Si–H stretches of 1,1,2-trichlorodisilane with 2 quanta

In 1,1,2-trichlorodisilane (SMILES Cl[SiH2][SiH](Cl)Cl), with the dihedral H–Si–Si–Cl near 55°, take 2 Si–H bonds that share their Si atom, namely those of the SiH₂ group, and no other motion. With Δrᵢ a bond's extension and Morse parameters a = 1.48 Å⁻¹, let xᵢ = aᵢΔrᵢ ∈ ℝ, pᵢ = −i∂/∂xᵢ and yᵢ = 1 − exp(−xᵢ). Masses, angles and B3LYP/def2-SVP force constants, rounded, give in cm⁻¹

H = 38(p₁² + p₂²) − 0.9p₁p₂ + 33300y₁² + 33000y₂² + 430y₁y₂.

With eigenvalues E₀ ≤ E₁ ≤ … counted by multiplicity, enclose the cluster E₃ to E₅, in which the bonds share 2 quanta. All claims are about this model, not about experiment.

Bounds, including derived ones and the highest Ritz value, are rounded outwards (lower ones down, upper ones up), and the fraction paid for each cross term is rounded up. Percentages come from the printed numbers.

Uncoupled, the Morse levels are 2249.800(v + ½) − 38(v + ½)² for bond 1 and 2239.643(v + ½) − 38(v + ½)² for bond 2. In products of those states the cluster's diagonal energies are 6497.9 for |20⟩; 6564.3 for |11⟩; 6477.6 for |02⟩. Moving one quantum gives elements such as ⟨20|H|11⟩ = −7.9; for harmonic bonds 1 and 2 with a single quantum it would be −0.45·29.54 + 215/29.54 = −6.0, where 29.54 is the geometric mean of √(33300/38) and √(33000/38). The eigenvalues of this block are the usual local-mode estimate, and are not bounds.

To count levels, pay for each cross term out of its two squares (2|ab| ≤ a² + b²). That leaves 0.988 of the pᵢ² terms and 0.993 of the yᵢ² terms, so H is at least a sum of Morse oscillators with levels 2228.420(v + ½) − 37.544(v + ½)² for bond 1 and 2218.359(v + ½) − 37.544(v + ½)² for bond 2. It gives E₃ ≥ 6416, which is 60.6 too low. But it has just 6 states with at most 2 quanta, and the lowest of the others, |03⟩, proves E₆ ≥ 8409.1.

That is 1843 above the highest Ritz value in those 6 products, 6565.97, so Temple's inequality, with that Ritz vector's variance, gives E₅ ≥ 6565.13. For the other levels it would divide by spacings inside the cluster. Lehmann's method needs only the outer gap: if (H − λ)(H − 8409.1) is negative on a j-dimensional space, then E_(6−j) > λ. The table gives the distance between Lehmann's and Ritz's bounds before rounding (but with their floating-point margins), for three levels and for the widest in the cluster, which is also given relative to the cluster's spread of 89.0.

quanta in the basis | functions | E₀ | E₃ | E₅ | widest | widest/spread | time
≤ 2 | 6 | 0.0045 | 0.61 | 0.84 | 0.84 | 0.94% | 200 ms
≤ 4 | 15 | 2.0×10⁻⁵ | 0.067 | 0.074 | 0.074 | 0.083% | 20 ms
≤ 6 | 28 | 1.9×10⁻⁷ | 0.00064 | 0.00061 | 0.00064 | 0.00072% | 30 ms
≤ 8 | 45 | 2.1×10⁻⁸ | 1.0×10⁻⁵ | 8.6×10⁻⁶ | 1.0×10⁻⁵ | 1.1×10⁻⁵% | 50 ms

The best enclosures are 2225.75170 ≤ E₀ ≤ 2225.75171 and the following. The last column is the Ritz state's weight on products with all quanta in one bond, uncertified.

level | enclosure | block's eigenvalue | which is | weight
E₃ | [6476.60255, 6476.60257] | 6476.878 | too high | 0.99
E₄ | [6496.80446, 6496.80448] | 6497.080 | too high | 0.99
E₅ | [6565.60423, 6565.60425] | 6565.877 | too high | 0.02

The same calculation encloses the lower clusters. The lowest 2 levels of a cluster span [15.281, 15.282] with 1 quantum and [20.201, 20.202] with 2. So for these Si–H bonds the span provably grows from 1 to 2 quanta.

Gaps and ratios use the printed bounds unless stated. Intermediate decimals and uncertified values are each rounded from full precision.